Choosing N-representability conditions beyond P, Q and G: 8 electrons in 7 orbitals of the molecule C=CNC with its C1–C2–N–C4 dihedral at 180°

The molecule C₃H₇N (SMILES C=CNC, with its heavy atoms numbered from the left), turned about its C2–N bond so that the dihedral C1–C2–N–C4 is 180° (from 155°). Bond lengths in Å: C1–C2 1.33; C2–N 1.38; N–H8 1.01. We keep 8 electrons in 7 localized RHF/6-31G orbitals, and freeze the other 24. Filled in the mean field: 1 = σ(C2–N), 2 = σ(N–H8), 3 = sp(N), 4 = π(C1–C2). Empty: 5 = π*(C1–C2), 6 = σ*(N–H8), 7 = σ*(C2–N).

H = Σ h_pq E_pq + ½ Σ (pq|rs)(E_pq E_rs − δ_qr E_ps), where E_pq = a_p†a_q + b_p†b_q, and a and b annihilate up and down electrons. Our bounds are for this finite model, defined by these rounded integrals, with h_pq = h_qp, (pq|rs) = (qp|rs) = (rs|pq) and all others zero. Repulsion integrals under 15 were replaced by their mean field. All energies are in millihartree.
h11 = −4367, h22 = −4007, h33 = −3682, h44 = −2515, h55 = −2447, h66 = −2892, h77 = −3163, h12 = −198, h13 = −92, h14 = 5, h16 = −59, h17 = 364, h23 = −82, h24 = −21, h25 = −30, h26 = −559, h27 = 96, h34 = 153, h35 = 258, h36 = −9, h37 = 5, h45 = 408, h56 = 47, h57 = 17, h67 = 3
(11|11) = 775, (11|22) = 480, (11|33) = 545, (11|44) = 351, (11|55) = 419, (11|66) = 456, (11|77) = 702, (22|22) = 758, (22|33) = 533, (22|44) = 236, (22|55) = 277, (22|66) = 681, (22|77) = 466, (33|33) = 654, (33|44) = 260, (33|55) = 313, (33|66) = 498, (33|77) = 520, (44|44) = 454, (44|55) = 454, (44|66) = 227, (44|77) = 372, (55|55) = 488, (55|66) = 263, (55|77) = 442, (66|66) = 670, (66|77) = 443, (77|77) = 693
(12|12) = 23, (13|13) = 49, (15|15) = 17, (16|16) = 22, (17|17) = 170, (23|23) = 43, (26|26) = 172, (27|27) = 22, (35|35) = 38, (36|36) = 25, (37|37) = 27, (45|45) = 132, (57|57) = 27, (67|67) = 21
(11|12) = 20, (11|17) = −51, (11|26) = 122, (11|27) = −32, (11|34) = −34, (11|35) = −33, (11|36) = −15, (11|37) = −18, (11|45) = −109, (22|12) = 30, (22|16) = 30, (22|17) = −118, (22|25) = 30, (22|26) = 51, (22|35) = −76, (22|36) = 19, (22|37) = 15, (22|45) = −41, (33|13) = 34, (33|17) = −126, (33|23) = 30, (33|26) = 135, (33|35) = −98, (33|45) = −54, (33|67) = 21, (44|17) = 66, (44|26) = 20, (44|27) = −16, (44|35) = 44, (55|17) = 69, (55|26) = 38, (55|27) = −18, (55|35) = 37, (55|45) = −24, (66|12) = 18, (66|16) = 22, (66|17) = −114, (66|25) = 26, (66|35) = −70, (66|36) = 16, (66|45) = −37, (77|17) = −23, (77|26) = 122, (77|27) = −25, (77|34) = −30, (77|35) = −28, (77|45) = −113
(12|16) = 18, (12|27) = −18, (12|67) = −16, (13|23) = 18, (13|37) = −26, (13|57) = 22, (14|57) = −16, (15|57) = 17, (16|67) = −19, (17|26) = −57, (17|35) = 56, (17|45) = −33, (23|36) = 27, (26|35) = −31, (26|45) = −15, (27|67) = 18, (34|45) = 30, (47|57) = −17

How cheaply can we bound the energy E of the lowest singlet to within 0.15? The variational 2-RDM (two-electron reduced density matrix) lower bound, or bootstrap, is a semidefinite program. Its unknowns are the one- and two-body moments (expectation values), and it minimizes ⟨H⟩ under conditions that the true state meets. The moments that it finds, the minimizer, need not be those of any state. They can be taken real, and averaged over spin rotations. We start with the sum rules ⟨N⟩ = 8, ⟨E_pq N⟩ = 8⟨E_pq⟩ and ⟨S²⟩ = 0, and with ⟨O†O⟩ ≥ 0 for every O that removes two electrons (the P condition), adds two (Q) or moves one (G). At each step we try further conditions, going on to larger ones, up to a limit, if none gains much. We shortlist them by their results, and from that list keep the cheapest that meets the target, or else the cheapest that gains at least three quarters as much as the best.

For orbital 1, say, α1 = a1†a1, β1 = b1†b1, α1′ = 1 − α1, n1 = E11, m1 = 2 − n1, S1 is its spin, and z1, s1 and d1 project on zero, single and double occupation. A configuration lists the number of electrons in each orbital. The upper bound comes from a trial state, here the lowest singlet eigenvector, at −17179.791. Its main configurations, with their weights rounded down, are 2222000 94.4%, 2220200 3.1%, 2022020 0.71%, 0222002 0.45%, 1212101 0.31%, 1122011 0.14%. Numbers are computed in floating point unless they are called proved. Proved bounds are rounded outwards. Unproved energies and gains can be off by 1 in their last digit, as we round them so that they add up. Working uses the printed numbers, an expectation value given without working uses the unrounded moments, and a 0 may be a small number rounded.

Step 1. P, Q and G give −17183.155, which leaves a gap of 3.364. We show a few of the moments, rounded, in units of 10⁻⁴. We mostly pick ones that differ a lot from the trial state's, or that a test below depends on.
moment | meaning | trial state | minimizer
m1n7 | holes in σ(C2–N) times electrons in σ*(C2–N) | 253 | 294
m2n6 | holes in σ(N–H8) times electrons in σ*(N–H8) | 335 | 365
m4n6 | holes in π(C1–C2) times electrons in σ*(N–H8) | 19 | 149
n5n6 | electrons in π*(C1–C2) times electrons in σ*(N–H8) | 29 | 189
E71² | a pair from σ(C2–N) to σ*(C2–N) | −1376 | −1435
E51E73 | electrons from σ(C2–N) to π*(C1–C2) and from sp(N) to σ*(C2–N) | 514 | 609
E72E16 | electrons from σ(N–H8) to σ*(C2–N) and from σ*(N–H8) to σ(C2–N) | 5 | 32
Against the trial state, the minimizer changes the terms of H that move no electrons by +5.54. Among the others, it saves most on moving a pair from σ(C2–N) to σ*(C2–N) (−1.00), then two electrons from σ(C2–N) and sp(N) to π*(C1–C2) and σ*(C2–N) (−0.75), then a pair from sp(N) to σ*(N–H8) (−0.66).
With K = n5 + n6 + n7 electrons excited, ⟨K(K − 1)⟩/⟨K⟩ would be 1 for double excitations alone. It is 1.05 in the trial state and 1.53 in the minimizer, whose excitations come in larger bunches.

To find the numbered tests, we scan thousands of simple inequalities at the minimizer, and pick a few that it breaks, favouring short ones with a large estimated gain.

(1) An odd number of electrons in σ(N–H8), π*(C1–C2) and σ*(N–H8) leaves a net spin. With Y = m2 + n5 − n6 − 1 and T = S2 + S5 + S6, Y + 2Tz is odd, so its square is at least 1, and averaging over rotations gives 3Y² + 4T² ≥ 3.
⟨Y²⟩ = ⟨1 − m2 − n5 + 3 n6 + 2 z2 + 2 d5 + 2 d6 + 2 m2n5 − 2 m2n6 − 2 n5n6⟩ = 10000 − 199 − 792 + 3(222) + 2(84) + 2(361) + 2(92) + 2(105) − 2(365) − 2(189) = 9851
⟨T²⟩ = ⟨¾ s2 + ¾ s5 + ¾ s6 + 2 S2·S5 + 2 S2·S6 + 2 S5·S6⟩ = ¾(32) + ¾(71) + ¾(38) + 2(0) + 2(−21) + 2(−11) ≈ 42
⟨3Y² + 4T² − 3⟩ = 3(9851) + 4(42) − 30000 = −279, which is impossible. The trial state gives 90. Mixing in 279/369 ≈ 76% of the trial state would repair it, so alone it can close at most that much of the gap.

Erdahl's T1 condition is ⟨O†O + OO†⟩ ≥ 0 for any sum O of products of three annihilators. The three-body terms cancel.
(2) This tests the amplitude for moving two electrons from σ(N–H8) and σ*(N–H8) to σ(C2–N) and σ*(C2–N) with the T1 operators u = a1b1a7, v = a1a2b6 and w = a3b3a7, writing (u,v) for ⟨u†v + vu†⟩.
(u,u) = ⟨α1β1α7 + α1′β1′α7′⟩ = ⟨½ n7 + z1 − ½ m1n7⟩ = ½(185) + 59 − ½(294) = 4.5
(v,v) = ⟨α1α2β6 + α1′α2′β6′⟩ = ⟨½ n6 + ¼ m1m2 − ¼ m1n6 − ¼ m2n6 + ⅓ S1·S2 − ⅓ S1·S6 − ⅓ S2·S6⟩ = ½(222) + ¼(52) − ¼(102) − ¼(365) + ⅓(−5) − ⅓(2) − ⅓(−21) ≈ 11.9
(w,w) = ⟨α3β3α7 + α3′β3′α7′⟩ = ⟨½ n7 + z3 − ½ m3n7⟩ = ½(185) + 29 − ½(70) = 86.5
(u,v) = ⟨−a7†b1†b6a2⟩ = ⟨−⅙ E12E76 − ⅓ E72E16⟩ = −⅙(33) − ⅓(32) ≈ −16.2
(u,w) = ⟨a3†b3†b1a1⟩ = ⟨½ E31²⟩ = ½(56) = 28
(v,w) = 0
For O = 3u + 2v − w, (O,O) = 9(4.5) + 4(11.9) + 86.5 + 12(−16.2) − 6(28) − 4(0) ≈ −188, which is impossible. The trial state gives 66.

T2 is like T1, but for products of a creator followed by two annihilators. Three sets in braces give the orbitals for each of O's three factors. Doublet or quartet limits O to that spin. We can ask that a few orbitals have a positive reduced density matrix, with only the electron numbers and spins that the other orbitals can complete. Its higher moments are new unknowns, shared with any other condition on those orbitals.
A condition's cost is its number of Lagrange multipliers: one for an equation or inequality, and r(r + 1)/2 for each spin block with r rows, which makes 3724 for P, Q and G. Its least eigenvalue is that of its matrix at the current minimizer, in the moments' units, with a row for each distinct product of operators. Its gain is the rise in the bound when we add it and solve again. A density matrix has a row for each allowed state. Higher moments are chosen to make the least eigenvalue as large as possible, even where kept conditions share them.
To search for good orbitals for a type of condition, we estimate the gains of many choices, solve with up to three of the most promising, and list the best. Other candidates may just take the orbitals of a numbered test. In all we solve with 18 conditions, and list 8.
condition | cost | least eigenvalue | gain
(1) alone | 1 | – | 0.064
density matrix of {1,6,7} | 105 | −1.4 | 0.251
density matrix of {2,5,6} | 105 | −0.90 | 0.109
T1 on {1,3}{6,7}{1,2,3} | 157 | −17 | 0.343
doublet T1 on {1,7}{4,7}{3,4,5,7} | 210 | −15 | 0.297
doublet T2 on {2,3,4,6,7}†{1}{3,6,7} | 465 | −16 | 0.221
quartet T2 on {1,3,5}†{1,4,5,7}{3,4,5,7} | 465 | −11 | 0.526
T2 on {3,4,6,7}†{1,6}{1,7} | 484 | −16 | 0.173
We keep quartet T2 on {1,3,5}†{1,4,5,7}{3,4,5,7}, and the gap falls to 2.838.

Step 2.
moment | meaning | trial state | minimizer
m1n7 | holes in σ(C2–N) times electrons in σ*(C2–N) | 253 | 285
m4n6 | holes in π(C1–C2) times electrons in σ*(N–H8) | 19 | 154
n5n6 | electrons in π*(C1–C2) times electrons in σ*(N–H8) | 29 | 181
n6n7 | electrons in σ*(N–H8) times electrons in σ*(C2–N) | 19 | 120
E71² | a pair from σ(C2–N) to σ*(C2–N) | −1376 | −1423
⟨K(K − 1)⟩/⟨K⟩ is 1.46, against 1.05 in the trial state.

(3) This tests the amplitude for moving an electron from sp(N) to π(C1–C2) with the T1 operators u = a2a3a6 and v = a2a4a6.
(u,u) = ⟨α2α3α6 + α2′α3′α6′⟩ = ⟨½ n6 + ¼ m2m3 − ¼ m2n6 − ¼ m3n6 + ⅓ S2·S3 + ⅓ S2·S6 + ⅓ S3·S6⟩ = ½(219) + ¼(54) − ¼(370) − ¼(89) + ⅓(1) + ⅓(−20) + ⅓(−2) = 1.25
(v,v) = ⟨α2α4α6 + α2′α4′α6′⟩ = ⟨½ n6 + ¼ m2m4 − ¼ m2n6 − ¼ m4n6 + ⅓ S2·S4 + ⅓ S2·S6 + ⅓ S4·S6⟩ = ½(219) + ¼(92) − ¼(370) − ¼(154) + ⅓(−1) + ⅓(−20) + ⅓(1) ≈ −5.2, which is already impossible
(u,v) = ⟨−a4†a3α2′ + a4†a3α6⟩ = ⟨−⅙ E43m2 + ⅙ E43n6 − ⅙ E42E23 − ⅙ E63E46⟩ = −⅙(−7) + ⅙(−26) − ⅙(−3) − ⅙(22) ≈ −6.3
For O = u + v, (O,O) = 1.25 + (−5.2) + 2(−6.3) = −16.55, which is impossible. The trial state gives 4.5. So alone it can close at most 16.55/21.05 ≈ 79% of the gap.

(4) This tests the amplitude for moving a pair from σ*(N–H8) to σ*(C2–N) with the T2 operators u = a6†a1a7 and v = b7†a1b6.
(u,u) = ⟨α1α6′α7 + α1′α6α7′⟩ = ⟨½ n7 + ¼ m1n6 − ¼ m1n7 − ¼ n6n7 − ⅓ S1·S6 + ⅓ S1·S7 − ⅓ S6·S7⟩ = ½(181) + ¼(89) − ¼(285) − ¼(120) − ⅓(1) + ⅓(−44) − ⅓(−1) ≈ −3.2, which is already impossible
(v,v) = ⟨α1β6β7′ + α1′β6′β7⟩ = ⟨½ n6 − ¼ m1n6 + ¼ m1n7 − ¼ n6n7 − ⅓ S1·S6 + ⅓ S1·S7 − ⅓ S6·S7⟩ = ½(219) − ¼(89) + ¼(285) − ¼(120) − ⅓(1) + ⅓(−44) − ⅓(−1) ≈ 114
(u,v) = ⟨a7†b7†b6a6⟩ = ⟨½ E76²⟩ = ½(69) = 34.5
For O = 3u − v, (O,O) = 9(−3.2) + 114 − 6(34.5) ≈ −122, which is impossible. The trial state gives 88. So alone it can close at most 122/210 ≈ 58% of the gap.

(5) An odd number of electrons in σ(C2–N), π*(C1–C2) and σ*(C2–N) leaves a net spin. With Y = m1 − n5 − n7 + 1 and T = S1 + S5 + S7, Y + 2Tz is odd, so 3Y² + 4T² ≥ 3.
⟨Y²⟩ = ⟨1 + 3 m1 − n5 − n7 + 2 z1 + 2 d5 + 2 d7 − 2 m1n5 − 2 m1n7 + 2 n5n7⟩ = 10000 + 3(175) − 794 − 181 + 2(55) + 2(358) + 2(61) − 2(81) − 2(285) + 2(60) = 9886
⟨T²⟩ = ⟨¾ s1 + ¾ s5 + ¾ s7 + 2 S1·S5 + 2 S1·S7 + 2 S5·S7⟩ = ¾(64) + ¾(78) + ¾(60) + 2(4) + 2(−44) + 2(−7) = 57.5
⟨3Y² + 4T² − 3⟩ = 3(9886) + 4(57.5) − 30000 = −112, which is impossible. The trial state gives 30. So alone it can close at most 112/142 ≈ 79% of the gap.

T2′ extends T2 by letting each of its two squares add its own single annihilators, on any of the same orbitals, to O. Braces limit O to some orbitals.
We solve with 28 conditions, and list 12. From a long list like this one we also drop some at random, but never the best of all.
condition | cost | least eigenvalue | gain
(5) alone | 1 | – | 0.023
(4) alone | 1 | – | 0.062
(3) alone | 1 | – | 0.086
density matrix of {1,5,7} | 105 | −0.29 | 0.034
density matrix of {2,6,7} | 105 | −1.3 | 0.199
T1 on {2,3,4,6} | 220 | −9.4 | 0.146
T2 on {1,6,7} | 423 | −15 | 0.101
quartet T1 | 630 | −16 | 0.403
T2′ on {5,6,7}†{1,2}{6,7} | 673 | −16 | 0.295
quartet T2 on {2,5,6,7}†{2,5,6,7}{3,5,6,7} | 820 | −17 | 0.383
T1 on {2,3,4,5,6} | 875 | −21 | 0.503
T1 on {1,2}{1,2,3,6}{2,3,4,5,6,7} | 1675 | −19 | 0.726
We keep T1 on {1,2}{1,2,3,6}{2,3,4,5,6,7}, and the gap falls to 2.112.

Step 3.
moment | meaning | trial state | minimizer
m4n6 | holes in π(C1–C2) times electrons in σ*(N–H8) | 19 | 120
n5n6 | electrons in π*(C1–C2) times electrons in σ*(N–H8) | 29 | 148
E65 | an electron from π*(C1–C2) to σ*(N–H8) | −32 | −65
E54² | a pair from π(C1–C2) to π*(C1–C2) | −3502 | −3554
E71E53 | electrons from σ(C2–N) to σ*(C2–N) and from sp(N) to π*(C1–C2) | −1111 | −1161
⟨K(K − 1)⟩/⟨K⟩ is 1.35, against 1.05 in the trial state.

(6) This tests the amplitude for moving an electron from σ(N–H8) to π*(C1–C2) with the T2 operators u = b5†a2a6, v = b2†a2a6, w = b3†a2a3 and x = b5†a2a5.
(u,u) = ⟨α2β5′α6 + α2′β5α6′⟩ = ⟨½ n6 + ¼ m2n5 − ¼ m2n6 − ¼ n5n6 + ⅓ S2·S5 + ⅓ S2·S6 + ⅓ S5·S6⟩ = −1, which is already impossible
(v,v) = ⟨α2β2′α6 + α2′β2α6′⟩ = ⟨½ m2 − z2 + ⅔ S2·S6⟩ = 2
(w,w) = ⟨α2α3β3′ + α2′α3′β3⟩ = ⟨½ m3 − z3 + ⅔ S2·S3⟩ = 34
(x,x) = ⟨α2α5β5′ + α2′α5′β5⟩ = ⟨½ n5 − d5 + ⅔ S2·S5⟩ = 33
(u,v) = ⟨b5†b2α2′ − b5†b2α6⟩ = ⟨½ E52m2 − ⅓ E52n6 − ⅙ E62E56⟩ = 5
(u,w) = ⟨−a6†b3†b5a3⟩ = ⟨⅙ E65m3 − ⅓ E63E35⟩ = −3
(u,x) = ⟨a6†a5 − a6†a5α2′ − a6†a5β5⟩ = ⟨½ E65 − ½ n5E65 − ⅙ E65m2 − ⅙ E62E25⟩ = −5
(v,w) = ⟨−a6†b3†b2a3⟩ = ⟨⅙ E62m3 − ⅓ E63E32⟩ = 5
(v,x) = ⟨−a6†b5†b2a5⟩ = ⟨−⅙ E62n5 − ⅓ E52E65⟩ = −3
(w,x) = ⟨−a3†b5†b3a5⟩ = ⟨⅔ S3·S5⟩ = −24
For O = 3u − 2v + w + x, (O,O) = 9(−1) + 4(2) + 34 + 33 − 12(5) + 6(−3) + 6(−5) − 4(5) − 4(−3) + 2(−24) = −98, which is impossible. The trial state gives 47.

We solve with 26 conditions, and list 11.
condition | cost | least eigenvalue | gain
(6) with any coefficients | 10 | −6.4 | 0.048
T2 on {1,2,3,5}†{2}{3,5,6} | 378 | −6.7 | 0.053
doublet T2 on {1,3,4,5,6}†{7}{1,2,3} | 465 | −5.9 | 0.042
quartet T2 on {1,2,5,6,7}†{1,6,7}{2,6,7} | 465 | −7.1 | 0.152
density matrix of {2,3,5,6} | 902 | −0.47 | 0.299
T2′ on {2,3,4,5,6}†{2,6}{2,3,6} | 1395 | −11 | 0.094
doublet T1 on {4,5,7}{1,2,3,5,7}{1,2,3,5,7} | 1653 | −11 | 0.345
T1 on {1,2,3,4,5,7} | 2695 | −13 | 0.570
T2′ on {2,3,5,6} | 2928 | −15 | 0.121
T2 on {2,3,4,5,6}†{3,5}{2,3,4,5,6} | 3870 | −9.0 | 0.145
quartet T2 on {1,2,3,4,5,7}†{1,4,5,6,7}{3,4,5,6,7} | 4095 | −11 | 0.586
We keep T1 on {1,2,3,4,5,7}, and the gap falls to 1.542.

Step 4.
moment | meaning | trial state | minimizer
m2n5 | holes in σ(N–H8) times electrons in π*(C1–C2) | 29 | 148
n5n6 | electrons in π*(C1–C2) times electrons in σ*(N–H8) | 29 | 156
n6n7 | electrons in σ*(N–H8) times electrons in σ*(C2–N) | 19 | 56
E71² | a pair from σ(C2–N) to σ*(C2–N) | −1376 | −1406
E76² | a pair from σ*(N–H8) to σ*(C2–N) | 29 | 45
Against the trial state, the minimizer changes the terms of H that move no electrons by +3.61. Among the others, it saves most on moving a pair from σ(C2–N) to σ*(C2–N) (−0.52), then a pair from σ(N–H8) to σ*(N–H8) (−0.51), then a pair from π(C1–C2) to π*(C1–C2) (−0.40).
⟨K(K − 1)⟩/⟨K⟩ is 1.36, against 1.05 in the trial state.

(7) This tests the amplitude for moving a pair from σ*(N–H8) to σ*(C2–N) with the T2 operators u = b6†a1a7, v = b7†a2a7, w = b1†a1a2 and x = b7†a1a6.
(u,u) = ⟨α1β6′α7 + α1′β6α7′⟩ = ⟨½ n7 + ¼ m1n6 − ¼ m1n7 − ¼ n6n7 + ⅓ S1·S6 + ⅓ S1·S7 + ⅓ S6·S7⟩ = 3
(v,v) = ⟨α2α7β7′ + α2′α7′β7⟩ = ⟨½ n7 − d7 + ⅔ S2·S7⟩ = 33
(w,w) = ⟨α1β1′α2 + α1′β1α2′⟩ = ⟨½ m1 − z1 + ⅔ S1·S2⟩ = 28
(x,x) = ⟨α1α6β7′ + α1′α6′β7⟩ = ⟨½ n6 − ¼ m1n6 + ¼ m1n7 − ¼ n6n7 + ⅓ S1·S6 + ⅓ S1·S7 + ⅓ S6·S7⟩ = 130
(u,v) = ⟨−a1†b7†b6a2⟩ = ⟨−⅓ E12E76 − ⅙ E72E16⟩ = −4
(u,w) = ⟨−a7†b1†b6a2⟩ = ⟨−⅙ E12E76 − ⅓ E72E16⟩ = −4
(u,x) = ⟨−a7†b7†b6a6⟩ = ⟨−½ E76²⟩ = −22
(v,w) = ⟨a1†b7†b1a7⟩ = ⟨−⅔ S1·S7⟩ = 30
(v,x) = ⟨a2†a7†a6a1⟩ = ⟨⅙ E21E76 − ⅙ E71E26⟩ = 42
(w,x) = ⟨−a2†b7†b1a6⟩ = ⟨−⅙ E21E76 − ⅓ E71E26⟩ = 35
For O = 9u − 5v + 4w + 2x, (O,O) = 81(3) + 25(33) + 16(28) + 4(130) − 90(−4) + 72(−4) + 36(−22) − 40(30) − 20(42) + 16(35) = −164, which is impossible. The trial state gives 315.

We solve with 14 conditions, and list 10.
condition | cost | least eigenvalue | gain
quartet T1 | 630 | −7.6 | 0.095
T2 on {1,6,7}†{1,2}{2,6,7} | 681 | −2.3 | 0.016
density matrix of {1,2,6,7} | 902 | −0.15 | 0.136
T2′ on {2,6,7}†{6,7}{1,2,6,7} | 1110 | −2.6 | 0.026
quartet T2 on {2,3,4,5,6} | 1275 | −14 | 0.164
density matrices of {1,2,6,7} and {2,3,5,6} | 1804 | −0.61 | 0.343
quartet T2 on {1,2,3,4,5,7}†{1,4,5,6,7}{3,4,5,6,7} | 4095 | −4.9 | 0.220
all of T1 | 6958 | −18 | 0.507
T2 on {2,3,4,5,6} | 9150 | −25 | 0.261
quartet T2 | 10878 | −16 | 0.607
We keep all of T1, and the gap falls to 1.035.

Step 5.
moment | meaning | trial state | minimizer
m2m4 | holes in σ(N–H8) times holes in π(C1–C2) | 16 | 90
m4n6 | holes in π(C1–C2) times electrons in σ*(N–H8) | 19 | 97
n5n6 | electrons in π*(C1–C2) times electrons in σ*(N–H8) | 29 | 106
E62² | a pair from σ(N–H8) to σ*(N–H8) | −1730 | −1752
E71² | a pair from σ(C2–N) to σ*(C2–N) | −1376 | −1403
⟨K(K − 1)⟩/⟨K⟩ is 1.24, against 1.05 in the trial state.

condition | cost | least eigenvalue | gain
quartet T1 | 630 | 0 | 0.000
density matrices of {1,2,3,7} and {1,2,6,7} | 1804 | −0.06 | 0.116
quartet T2 on {1,3,5,6,7}†{1,3,4,5,6,7}{2,3,4,5,6,7} | 5565 | −1.9 | 0.139
T2′ on {1,2,3,5}†{1,5,6,7}{2,3,6,7} | 9128 | −4.6 | 0.082
quartet T2 | 10878 | −3.7 | 0.270
T2′ on {1,2,3,4,5,6,7}†{2,3,4,6}{2,5,6,7} | 26341 | −11 | 0.249
T2′ on {1,2,3,4,5,6,7}†{1,2,3,4,5}{1,3,5,6,7} | 54362 | −17 | 0.623
The last addition has cut the gain of quartet T1 from 0.095 to 0.000. We keep T2′ on {1,2,3,4,5,6,7}†{1,2,3,4,5}{1,3,5,6,7}, and the gap falls to 0.412.

We stop here, as the conditions have grown too costly.

These five additions cost 66155, and fall short of the target. Leaving out each addition in turn would lose 0.000, 0.000, 0.000, 0.037 and 0.623. For comparison, P, Q and G would leave 1.059 with all of T1 at a cost of 6958, or 0.120 with all of T2′ at a cost of 74781.

For the conditions that we kept, the Lagrange multipliers write H as a constant plus terms with nonnegative expectation values (a sum-of-squares certificate, too long to print). Rounding them and the trial state, checking in exact arithmetic and rounding the result outwards proves −17180.203 ≤ E ≤ −17179.790.
Evaluating the certificate in the trial state shows where the remaining gap is, rounded so as to add up: 0.007 in P, 0.025 in Q, 0.149 in G, 0.029 in all of T1 and 0.202 in T2′ on {1,2,3,4,5,6,7}†{1,2,3,4,5}{1,3,5,6,7}. The other conditions have under 0.001 each.